Bounds without integrals for a hindered plane rotor

(a) A plane rotor has H = −d²/dθ² + V with V = −(1/2) cos θ, on 2π-periodic functions and in units of its rotational constant. E₀ is its lowest energy. Enclose E₀ between the extremes of local energies.
(b) As in (a), with V = −2 cos θ.
(c) As in (a), with V = −4 cos θ.

Bounds are rounded outwards (lower ones down, upper ones up). Gaps and percentages come from the rounded numbers as printed.

(a) The ground state has no node, so work among states even in θ. With c = cos θ ∈ [−1, 1], V = −c/2.

The positive function φ = exp(−∫W dθ) has the local energy U = Hφ/φ = V + W′ − W². Barta's inequality gives E₀ ≥ inf U. If φ has finite energy, its energy is an average of U, so E₀ ≤ sup U too.

With W = (bc + a) sin θ, U = b²c⁴ + 2abc³ + (a² − b² + 2b)c² + (−2ab + a − 1/2)c − a² − b, and inf U is largest near a = 0.444 and b = −0.0703. For W = (9/20 − 3c/40) sin θ,
  W′ = −3c²/20 + 9c/20 + 3/40 and W² = −9c⁴/1600 + 27c³/400 − 63c²/320 − 27c/400 + 81/400
  U = 9c⁴/1600 − 27c³/400 + 3c²/64 + 7c/400 − 51/400
  U + 13/100 = (c + 1/6)²[(1 − c)(51/800 − 9c/1600) + 7/3200] + (1/256)(c − 49/150)² + 161/640000 ≥ 0
so E₀ ≥ −13/100 = −0.13.

The same form can make sup U small instead. For W = (12/25 − 11c/100) sin θ,
  W′ = −11c²/50 + 12c/25 + 11/100 and W² = −121c⁴/10000 + 66c³/625 − 2183c²/10000 − 66c/625 + 144/625
  U = 121c⁴/10000 − 66c³/625 − 17c²/10000 + 107c/1250 − 301/2500
  −9/100 − U = (c + 1)[(c − 1/2)²(4967/80000 − 121c/10000) + (3481/80000)(c − 69/118)²] ≥ 0
so E₀ ≤ −9/100 = −0.09. Here φ is smooth and bounded.

So −0.130 ≤ E₀ ≤ −0.090, a gap of 10% of the zero-point energy (0.386). Numerically (uncertified) E₀ ≈ −0.1138. On the same scale the lower bound misses it by 4.2%, and the upper by 6.2%.

(b) With c = cos θ ∈ [−1, 1], V = −2c.

With W = (bc + a) sin θ, U = b²c⁴ + 2abc³ + (a² − b² + 2b)c² + (−2ab + a − 2)c − a² − b, and inf U is largest near a = 1.12 and b = −0.221. For W = (11/10 − c/5) sin θ,
  W′ = −2c²/5 + 11c/10 + 1/5 and W² = −c⁴/25 + 11c³/25 − 117c²/100 − 11c/25 + 121/100
  U = c⁴/25 − 11c³/25 + 77c²/100 − 23c/50 − 101/100
  U + 11/10 = (1 − c)(c − 1/2)²(9/25 − c/25) ≥ 0
so E₀ ≥ −11/10 = −1.1.

The same form can make sup U small instead. For W = (2 − c) sin θ,
  W′ = −2c² + 2c + 1 and W² = −c⁴ + 4c³ − 3c² − 4c + 4
  U = c⁴ − 4c³ + c² + 4c − 3
  −491/625 − U = −c⁴ + 4c³ − c² − 4c + 1384/625 = (c − 4/5)²[(c + 1)(17/5 − c) + 3/50] + c²/50 ≥ 0
so E₀ ≤ −491/625 < −0.785. Here φ is smooth and bounded.

So −1.100 ≤ E₀ ≤ −0.785, a gap of 34% of the zero-point energy (0.930). Numerically (uncertified) E₀ ≈ −1.0701. On the same scale the lower bound misses it by 3.2%, and the upper by 31%.

(c) With c = cos θ ∈ [−1, 1], V = −4c.

With W = (bc + a) sin θ, U = b²c⁴ + 2abc³ + (a² − b² + 2b)c² + (−2ab + a − 4)c − a² − b, and inf U is largest near a = 1.66 and b = −0.333. For W = (33/20 − 13c/40) sin θ,
  W′ = −13c²/20 + 33c/20 + 13/40 and W² = −169c⁴/1600 + 429c³/400 − 4187c²/1600 − 429c/400 + 1089/400
  U = 169c⁴/1600 − 429c³/400 + 3147c²/1600 − 511c/400 − 959/400
  U + 107/40 = (1 − c)[(c − 2/3)²(6959/30000 − 169c/1600) + (23763/40000)(c − 434/801)²] ≥ 0
so E₀ ≥ −107/40 = −2.675.

The same form can make sup U small instead. For W = (4 − 5c/2) sin θ,
  W′ = −5c² + 4c + 5/2 and W² = −25c⁴/4 + 20c³ − 39c²/4 − 20c + 16
  U = 25c⁴/4 − 20c³ + 19c²/4 + 20c − 27/2
  −83/40 − U = −25c⁴/4 + 20c³ − 19c²/4 − 20c + 457/40 = (c − 17/20)²[(c + 1)(125/8 − 25c/4) + 5/64] + (407/5120 − 5c/64) ≥ 0
so E₀ ≤ −83/40 = −2.075. Here φ is smooth and bounded.

So −2.675 ≤ E₀ ≤ −2.075, a gap of 44% of the zero-point energy (1.35). Numerically (uncertified) E₀ ≈ −2.6517. On the same scale the lower bound misses it by 1.7%, and the upper by 43%.